Density-matrix conditions for a 10-site piece of the triangular lattice in the extended Hubbard model

The sites, with one orbital each, lie on a triangular grid:

   1   2   3
 4   5   6   7   8
   9          10

The 16 nearest-neighbour bonds are 1–2–3, 4–5–6–7–8, 1–4, 1–5, 2–5, 2–6, 3–6, 3–7, 4–9, 5–9, 7–10 and 8–10. The Hamiltonian is H = −t Σ hᵢⱼ + U Σ nᵢ↑nᵢ↓ + V Σ (nᵢ − 1)(nⱼ − 1), where hᵢⱼ = Σσ (c†ᵢσ cⱼσ + h.c.) hops along a bond. Here t = −1, U = 12 and V = 1.5 on the bonds, so energies are in units of |t|.

We bound E₀, the lowest energy of this finite lattice model with eight electrons and any spin, by minimizing ⟨H⟩ under conditions that every two-electron density matrix obeys. The dual solutions are verified in interval arithmetic.

Bounds are rounded outwards (lower ones down, upper ones up, after a tiny safety margin that can shift even round values). Gaps, gains and their percentages come from the printed numbers.

The one-electron levels are −2.036, −1.847, −1.469, −1, −0.807, −0.468, 0.284, 1.386, 2.400 and 3.558, so eight free electrons close a shell below a gap of 0.193. The best determinant found, with Sᶻ = 2, gives E₀ ≤ −5.926 and a Lanczos vector of spin 0 over 44,100 determinants gives E₀ ≤ −6.809, a correlation energy of 0.883.

Averaged over spin rotations and the symmetry (8↔10), the one- and two-electron density matrices have 1883 distinct entries, which fix ⟨H⟩ and are tied by ⟨Σnᵢ⟩ = 8 and ⟨c†c(Σnᵢ − 8)⟩ = 0. Condition D asks for ⟨A†A⟩ ≥ 0 for every combination A of products cc, which gives blocks of 55 singlet and 45 triplet pairs. Alone, it lets all 28 electron pairs take the ground state of two electrons with the one-body terms divided by 7, after the products of charges are expanded. That energy is at least −2.1739 for a singlet and −2.1748 for a triplet, so E₀ ≥ 24 + 28×(−2.1748) = −36.8944. This puts 3.98 electrons in one orbital.

Q does the same for c†c†, and G for c†c less a constant, with 100 charge and 100 spin operators. T1 and T2 ask for ⟨A†A + AA†⟩ ≥ 0 with A made of ccc or of c†cc, in which three-electron terms cancel. Here their terms lie on at most two sites or on one of the 26 connected triples. Symmetry splits the blocks further.

conditions | largest block | seconds | E₀ ≥ | gap/correlation energy
DQ | 46 | 3.4 | −20.821 | 1587%
DG | 82 | 4.8 | −8.526 | 194%
DQG | 82 | 5.2 | −8.408 | 181%
DQG + T1 | 120 | 5.9 | −7.879 | 121%
DQG + T2 terms within a bond | 96 | 4.5 | −8.231 | 161%
DQG + T2 terms on any two sites | 228 | 8.1 | −7.899 | 123%
DQG + T1 + T2 | 369 | 25 | −7.504 | 79%

The optima found violate the missing conditions by these lowest eigenvalues, for A with a unit vector of coefficients over distinct products of spin orbitals.

optimum | Q (singlet, triplet) | G (charge, spin) | T1 (spin ½, 3/2) | T2 (spin ½, 3/2)
D | −3.0, −1.0 | −12, −2.7 | −3.0, −0.99 | −12, −2.6
DQ | imposed | −2.7, −1.3 | −0.50, −0.48 | −2.5, −1.3
DG | −0.097, ≥ 0 | imposed | −0.087, ≥ 0 | −0.12, −0.051
DQG | imposed | imposed | −0.075, −0.00081 | −0.12, −0.048
DQG + T1 | imposed | imposed | imposed | −0.050, −0.043

A most violated T2 operator at the DQG optimum has 4%, 77% and 19% of its weight on one, two and three sites. Of the 0.904 that T1 and T2 gain together, T1 alone brings 59% and T2 within bonds 20%. Taking one block out of DQG lowers its unrounded bound by 12.334 for G's charge block, 4.015 for D's singlets, 0.207 for G's spin block, 0.127 for D's triplets and 0.118 for Q's singlets, and by under 0.001 for Q's triplets. Some of the uncertified optimal moments compare with the symmetry-averaged trial state's as follows.

moment | DQ | DQG | all five | trial state
⟨n₁⟩ | 0.856 | 0.802 | 0.796 | 0.793
⟨n₂⟩ | 0.941 | 0.801 | 0.819 | 0.820
⟨n₃⟩ | 0.953 | 0.817 | 0.824 | 0.834
⟨n₄⟩ | 0.769 | 0.791 | 0.796 | 0.795
⟨n₅⟩ | 0.892 | 0.813 | 0.822 | 0.820
⟨n₁↑n₁↓⟩ | 0.000 | 0.006 | 0.011 | 0.011
⟨n₂↑n₂↓⟩ | 0.000 | 0.009 | 0.017 | 0.015
⟨n₃↑n₃↓⟩ | 0.000 | 0.005 | 0.009 | 0.008
⟨n₄↑n₄↓⟩ | 0.000 | 0.007 | 0.011 | 0.010
⟨n₅↑n₅↓⟩ | 0.000 | 0.015 | 0.026 | 0.038
⟨h₁₂⟩ | −0.181 | −0.628 | −0.600 | −0.482
⟨h₁₄⟩ | −0.363 | −0.693 | −0.617 | −0.644
⟨h₁₅⟩ | −0.249 | −0.412 | −0.462 | −0.436
⟨h₂₃⟩ | −0.082 | −0.645 | −0.588 | −0.394
⟨h₂₅⟩ | −0.157 | −0.414 | −0.460 | −0.627
⟨S₁·S₂⟩ | 0.000 | −0.191 | −0.149 | −0.028
⟨S₁·S₄⟩ | 0.000 | −0.217 | −0.138 | −0.267
⟨S₁·S₅⟩ | 0.000 | −0.026 | −0.025 | 0.034
⟨S₂·S₃⟩ | 0.000 | −0.196 | −0.188 | −0.065
natural occupation 3 | 1.000 | 1.363 | 1.391 | 1.385
natural occupation 4 | 1.000 | 1.117 | 1.043 | 1.000
natural occupation 5 | 1.000 | 0.868 | 0.905 | 0.994
natural occupation 6 | 1.000 | 0.655 | 0.678 | 0.658

As the electron number N varies, the first three rungs give these lower bounds.

N | best determinant | trial spin | E₀ ≤ | DQ | DG | DQG | last gap/correlation energy
4 | −0.707 | 1 | −0.913 | −4.017 | −1.114 | −1.112 | 97%
5 | −3.332 | 1/2 | −3.598 | −9.389 | −4.122 | −4.108 | 192%
6 | −5.876 | 1 | −6.136 | −14.124 | −6.683 | −6.666 | 204%
7 | −6.620 | 1/2 | −7.099 | −17.888 | −8.136 | −8.102 | 209%
8 | −5.926 | 0 | −6.809 | −20.821 | −8.526 | −8.408 | 181%
9 | −4.270 | 1/2 | −5.249 | −22.574 | −7.557 | −7.403 | 220%
10 | −2.255 | 0 | −3.014 | −24.001 | −4.186 | −4.015 | 132%